A Peierls distortion of the Kondo lattice model on the chain at n = 1

Spin-½ electrons move on an infinite one-dimensional lattice with sites A and B in each cell. Each site i also has a localized spin ½, labelled i′. Each cell's bonds, with the far end's cell offset in brackets, are A–B, B–A(1). Each site has two bonds.

  H = −Σ_bonds t T_ij + Σ_sites J_K S_i·S_i′,

with T_ij = Σ_σ (c†_iσ c_jσ + h.c.) and S_i the spin at i. Here t = 1 and J_K = 1.5. There is n = 1 electron per site, and e is the ground-state energy per site. A static distortion multiplies t by 1 + u on A–B, and by 1 − u on B–A(1), at an elastic cost Ku² per site, with |u| ≤ 1. For which K does the minimum of Φ = e(u) + Ku² provably lie at u ≠ 0, and where?

Bounds on e, Φ and |u| are rounded outwards (lower ones down, upper ones up), and the limits on K down. Gaps come from the printed numbers.

Lower bounds come from Anderson's argument. In a symmetry-averaged state equivalent terms have equal means, so one cell of H has the same mean as any cluster operator h with the same total coefficient for each type of term. That mean is at least the lowest level of h over all particle numbers. All sites are equivalent. At u ≠ 0 only the symmetries that keep the distortion count, so some types split. The coefficients are optimized on the sites A0 B0 A1, and then on A0 B0 A1 B1 A2, there with T_ij and S_i·S_j allowed on further pairs, in 4 s a point. Sites are named by position, so B1 is site B of cell 1. Upper bounds are from matrix-product states of bond dimension up to 56. The gap between the two is given relative to the energy 0.4664 that the undistorted trial state gains over uncorrelated sites, filled at random so as to minimize just the on-site terms. At u = 0 these have energy −1.1250.

At u = 0, with sites numbered from 1 as listed, the coefficients on three sites round to
  h = −2(T_12 + T_23)/2 + 0.02(S_1·S_1′ + S_3·S_3′)/2 + 2.98 S_2·S_2′.
With 0, 1, 2, … electrons the lowest levels are about 0.00, −2.92, −3.322, −3.327, −3.322, −2.92, 0.00. The proved minimum gives e ≥ −3.3275/2 ≥ −1.6638.

At u = 0.5, the coefficients on three sites round to
  h = −1.5 T_12 − 0.5 T_23 + 0.29 S_1·S_1′ + 2.71 S_2·S_2′.
The levels are about 0.00, −2.90, −3.585, −3.588, −3.585, −2.90, 0.00. The proved minimum gives e ≥ −3.5877/2 ≥ −1.7939.

The table's other lower bounds, including all those on 5 sites, come from separate certificates that are not shown. Unless stated otherwise, what follows uses the better lower bound in each row.
u | lower bound, 3 sites | lower bound, 5 sites | upper bound | gap
0 | −1.6638 | −1.6031 | −1.5914 | 2.5%
0.1 | −1.6689 | −1.6108 | – | –
0.2 | −1.6841 | −1.6330 | −1.6233 | 2.1%
0.3 | −1.7100 | −1.6680 | −1.6606 | 1.6%
0.4 | −1.7468 | −1.7143 | −1.7093 | 1.1%
0.5 | −1.7939 | −1.7705 | −1.7674 | 0.66%
0.6 | −1.8505 | −1.8351 | −1.8335 | 0.34%
0.8 | −1.9890 | −1.9850 | −1.9847 | 0.064%
1 | −2.1557 | −2.1557 | – | –

The lattice distorts if some trial state has Φ below the lower bound at u = 0:
  u = 0.2: (−1.6031 + 1.6233)/0.2² proves it for K < 0.505
  u = 0.3: (−1.6031 + 1.6606)/0.3² proves it for K < 0.638
  u = 0.4: (−1.6031 + 1.7093)/0.4² proves it for K < 0.663
  u = 0.5: (−1.6031 + 1.7674)/0.5² proves it for K < 0.657
  u = 0.6: (−1.6031 + 1.8335)/0.6² proves it for K < 0.640
  u = 0.8: (−1.6031 + 1.9847)/0.8² proves it for K < 0.596
So u ≠ 0 for every K < 0.663. The bound from three sites would reach K < 0.501. If the trial energy at u = 0 were exact, the limit would be 0.797.

A symmetry reverses u, and e is concave in u since H is linear in it. So between grid points e lies above the chords of the lower bounds. At K = 0.53 the best trial state has Φ ≤ −1.9847 + 0.53 × 0.8² ≤ −1.6455.
range of u | slope of the chord | Φ is at least | verdict
0 to 0.1 | −0.077 | −1.6059 | excluded
0.1 to 0.2 | −0.222 | −1.6118 | excluded
0.2 to 0.3 | −0.35 | −1.6203 | excluded
0.3 to 0.4 | −0.463 | −1.6295 | excluded
0.4 to 0.5 | −0.562 | −1.6380 | excluded
0.5 to 0.6 | −0.646 | −1.6443 | excluded
0.6 to 0.8 | −0.7495 | −1.6504 | possible
0.8 to 1 | −0.8535 | −1.6459 | possible
Solving for the crossings, and rounding outwards, leaves 0.61 ≤ |u| ≤ 0.83.

At K = 0.37, u = 0.8 gives Φ ≤ −1.7479, which leaves 0.79 ≤ |u| ≤ 1. At K = 1, u = 0 gives Φ ≤ −1.5914, which leaves |u| ≤ 0.23. At K = 3, u = 0 gives Φ ≤ −1.5914, which leaves |u| ≤ 0.08.